Zero-point isotope shift between ²⁷Al¹²C and ²⁷Al¹³C

The ⁴Σ⁻ state of ²⁷Al¹²C, not rotating and with electron spin ignored, is modelled in cm⁻¹ on the whole line by

H = −3.97799 d²/dx² + V, V = 26150y² − 1300y³ + 2200y⁴ − 500y⁵, y = 1 − e⁻ˣ < 1.

Here x = 1.4(r − 1.973) for a bond length r in Å, and the reduced mass 8.30594 u gives the kinetic coefficient K = 3.97799. V was fitted to CCSD(T)/def2-TZVPP energies from 1.70 to 2.46 Å (rms error 5 cm⁻¹ about its unrounded minimum) and made to keep a single well outside that range; the rounded numbers define H.

For ²⁷Al¹³C (reduced mass 8.77458 u) V is the same and K = 3.76553. With E(K) the lowest eigenvalue, bound Δ = E(3.97799) − E(3.76553), and the rms spread of r in ²⁷Al¹²C. All claims are about this model, not about experiment.

Bounds, including derived ones and any figure marked "at least", are rounded outwards (lower ones down, upper ones up). Percentages of Δ come from the printed bounds, and ⟨V⟩ is the printed upper bound less the kinetic energy.

Sturm's theorem gives V ≥ 25942y², a Morse curve, so at each K used below

E(K) ≥ √(25942K) − K/4.

This is 320.24 for ²⁷Al¹²C and 311.60 for ²⁷Al¹³C. The state exp(−px − be⁻ˣ) has kinetic energy Kp/2. For ²⁷Al¹²C, p = 80.66 and b = 81.2 give 160.43234 and ⟨V⟩ ≈ 161.29634, so E ≤ 321.72868, with energy variance 3.118. For ²⁷Al¹³C, p = 82.96 and b = 83.5 give 156.19418 and ⟨V⟩ ≈ 156.84612, so E ≤ 313.04030, with energy variance 2.800. From V ≥ 26000(y − 0.0004)² − 1, the next levels are at least 954.4 and 928.8. Temple's inequality subtracts 3.118/632.67 and 2.800/615.76, leaving the lower bounds 321.72374 and 313.03575.

Subtracting gives 7.1 ≤ Δ ≤ 10.2 with the Morse bound. But H is linear in K, so E(K) is concave, and the slope Δ/0.21246 lies between those of chords reaching a distance h further out on either side, to fictitious masses. Errors in E are then multiplied by 0.21246/h, while curvature costs more as h grows. With h = 0.6, the Morse formula gives E(4.57799) ≥ 343.47 and E(3.16553) ≥ 285.77, so

(343.47 − 321.72868)/0.6 ≤ Δ/0.21246 ≤ (313.0403 − 285.77)/0.6, or 7.6 ≤ Δ ≤ 9.7.

The table repeats this with three grades of bound on E, each also calculated at the fictitious masses. The last multiplies the trial state by a sextic in y (4 ms per mass), which gives [321.7272046, 321.7272047] and [313.0389036, 313.0389037] for the two real ones.

Δ from | Morse | Temple | Temple, 7 functions
subtraction | [7.1, 10.2] | [8.6834, 8.6930] | [8.6883009, 8.6883011]
h = 2 | [7.4, 10.6] | [7.6, 10.5] | [7.6, 10.5]
h = 0.6 | [7.6, 9.7] | [8.26, 9.20] | [8.26, 9.20]
h = 0.2 | [6.8, 10.5] | [8.45, 8.94] | [8.46, 8.94]
h = 0.04 | [0, 17] | [8.52, 8.86] | [8.54, 8.84]
h = 0.008 | [−32, 48] | [8.43, 8.94] | [8.56, 8.82]

With the Morse bound, chords at h = 0.6 narrow the width from 36% of Δ to 24%. With Temple's, subtraction (0.11% of Δ) beats the best chords (3.9%, at h = 0.04). With 7 functions, subtraction (2.3×10⁻⁶% of Δ) beats the best chords (3.0%, at h = 0.008). The table's best ends give 8.6883009 ≤ Δ ≤ 8.6883011 cm⁻¹. The harmonic rule √26150·(√3.97799 − √3.76553) = 8.7311 is too high by at least 0.042; less the Morse term 0.21246/4 it is 8.6780, too low by at least 0.010.

The slope dE/dK is ⟨−d²/dx²⟩. Chords to K = 3.97799 ± 0.004, with 11 functions, put it between 40.3273 and 40.3478, so Heisenberg's inequality gives Var x ≥ 1/(4·40.3478). In the other direction, the sum rule Σₙ(Eₙ − E₀)|x₀ₙ|² = 3.97799 gives Var x ≤ 3.97799/(E₁ − E₀). From V ≥ 26000(y − 0.0004)² − 1, E₂ ≥ 1581, and Lehmann's method with 10 functions proves E₁ − E₀ ≥ 637.462. Dividing by the scale 1.4 Å⁻¹, the rms spread of r in ²⁷Al¹²C lies in [5.622, 5.643] pm. A grid solution has 5.633 pm, with 0.69% of the sum rule beyond n = 1 (both uncertified). The harmonic value 5.6093 pm is too low by at least 0.012 pm.

Gaps and ratios use the printed bounds unless stated. Intermediate decimals and uncertified values are each rounded from full precision.